Bounds from concavity in the t–J model on the tetramerized chain at n = 7/8

Spin-½ electrons move on an infinite one-dimensional lattice with sites A, B, C and D in each cell, and the operators c are projected so that no site is doubly occupied. Each cell's bonds, with the far end's cell offset in brackets, are of three types:
  α (in tetramers): A–B, C–D, with t = 1, J = 0.4
  β (in tetramers): B–C, with t = 1, J = 0.4
  γ (between tetramers): D–A(1), with t = 0.3, J = 0.04
Each site has two bonds.

  H = Σ_bonds [−t T_ij + J(S_i·S_j − (1/4) n_i n_j)],

with T_ij = Σ_σ (c†_iσ c_jσ + h.c.), n_i = n_i↑ + n_i↓ and S_i the spin at i. There are n = 7/8 electrons per site, or 7/2 per cell, and e is the ground-state energy per site. Let x = 0.3 be the hopping on the γ bonds. What do energy bounds at other values of x prove about w = ⟨∂H/∂x⟩ per site, in any ground state at x = 0.3?

Bounds on e and w are rounded outwards (lower ones down, upper ones up). Gaps come from the printed numbers.

Here w = −0.25⟨T_ij on γ bonds⟩, averaged over equivalent terms. The ground state at x = 0.3 is a trial state at any other x, so e(x) ≤ e(0.3) + (x − 0.3)w. A lower bound at a larger x therefore limits w from below, and one at a smaller x from above.

Lower bounds come from Anderson's argument. In a symmetry-averaged state equivalent terms have equal means, so one cell of H − μ Σ n_i has the same mean as any cluster operator h with the same total coefficient for each type of term. That mean is at least the lowest level of h over all particle numbers. The equivalent sites are A ~ D and B ~ C. The coefficients are optimized on the sites A0 B0 C0 D0 A1, and then on B0 C0 D0 A1 B1 C1 D1 A2 B2 C2, there with T_ij and S_i·S_j allowed on further pairs, in 6 s a point. Sites are named by position, so B1 is site B of cell 1. Upper bounds are from matrix-product states of bond dimension up to 56. The gap between the two is given relative to the energy that the upper bound gains over uncorrelated sites, filled at random.

At x = 0.3, with sites numbered from 1 as listed, the coefficients on five sites, at μ = 1.19, round to
  h = −1.19 T_12 − 0.81 T_34 − T_23 − 0.3 T_45 + 0.34 S_1·S_2 + 0.46 S_3·S_4 + 0.4 S_2·S_3 + 0.04 S_4·S_5 − 0.12 n_1 n_2 − 0.08 n_3 n_4 − 0.1 n_2 n_3 − 0.01 n_4 n_5 − 1.16 n_1 − 0.94 n_4 − 0.28 n_5 − 1.35 n_2 − 1.03 n_3.
With 0, 1, 2, … electrons the lowest levels are about 0.00, −2.86, −4.65, −5.46, −5.717, −5.717. The proved minimum gives e ≥ [−5.7174 + 1.19 × 3.5]/4 = −0.3881.

At x = 0.6, the coefficients on five sites, at μ = 1.32, round to
  h = −1.12 T_12 − 0.88 T_34 − T_23 − 0.6 T_45 + 0.33 S_1·S_2 + 0.47 S_3·S_4 + 0.4 S_2·S_3 + 0.04 S_4·S_5 − 0.06 n_1 n_2 − 0.14 n_3 n_4 − 0.1 n_2 n_3 − 0.01 n_4 n_5 − 0.95 n_1 − 1.11 n_4 − 0.58 n_5 − 1.51 n_2 − 1.13 n_3.
The levels are about 0.00, −2.91, −4.89, −5.91, −6.235, −6.237. The proved minimum gives e ≥ [−6.2373 + 1.32 × 3.5]/4 ≥ −0.4044. A separate certificate, not shown, has less rounded coefficients, and its own minimum over all particle numbers gives −0.4040.

The table's other lower bounds, including all those on 10 sites, come from separate certificates that are not shown. Unless stated otherwise, what follows uses the better lower bound in each row.
x | lower bound, 5 sites | lower bound, 10 sites | upper bound | uncorrelated sites | gap
0 | −0.3749 | −0.3738 | – | – | –
0.075 | −0.3779 | −0.3748 | – | – | –
0.15 | −0.3811 | −0.3768 | −0.3759 | −0.0593 | 0.28%
0.225 | −0.3845 | −0.3792 | – | – | –
0.3 | −0.3881 | −0.3819 | −0.3802 | −0.0593 | 0.53%
0.45 | −0.3957 | −0.3882 | – | – | –
0.6 | −0.4040 | −0.3956 | −0.3927 | −0.0593 | 0.87%
0.9 | −0.4228 | −0.4133 | – | – | –
1.2 | −0.4443 | −0.4345 | – | – | –

The chords from x = 0.3 are:
  to 0: w ≤ (−0.3802 + 0.3738)/0.3 ≤ −0.021
  to 0.075: w ≤ (−0.3802 + 0.3748)/0.225 ≤ −0.024
  to 0.15: w ≤ (−0.3802 + 0.3768)/0.15 ≤ −0.022
  to 0.225: w ≤ (−0.3802 + 0.3792)/0.075 ≤ −0.013
  to 0.45: w ≥ (−0.3882 + 0.3802)/0.15 ≥ −0.054
  to 0.6: w ≥ (−0.3956 + 0.3802)/0.3 ≥ −0.052
  to 0.9: w ≥ (−0.4133 + 0.3802)/0.6 ≥ −0.056
  to 1.2: w ≥ (−0.4345 + 0.3802)/0.9 ≥ −0.061
So −0.052 ≤ w ≤ −0.024, from x = 0.6 and 0.075. The trial state has −0.033 (uncertified). With five sites the range is −0.071 to −0.017. The short chord to 0.45 is not the best, and over so small a step the gap 0.0017 amounts to 0.011 in w.

At x = 0.15 the best chords go to 0.3 and 0.075: w ≥ (−0.3819 + 0.3759)/0.15 ≥ −0.040 and w ≤ (−0.3759 + 0.3748)/0.075 ≤ −0.014, against −0.024 in the trial state.
At x = 0.6 the best chords go to 0.9 and 0.225: w ≥ (−0.4133 + 0.3927)/0.3 ≥ −0.069 and w ≤ (−0.3927 + 0.3792)/0.375 ≤ −0.036, against −0.049 in the trial state.
These two ranges overlap, so they do not prove that w changes at all. Concavity also fills in the table: e(0.375) is at least the average of −0.3819 and −0.3882, so at least −0.3851, and at most −0.3802 + 0.075 × (−0.024) ≤ −0.3820.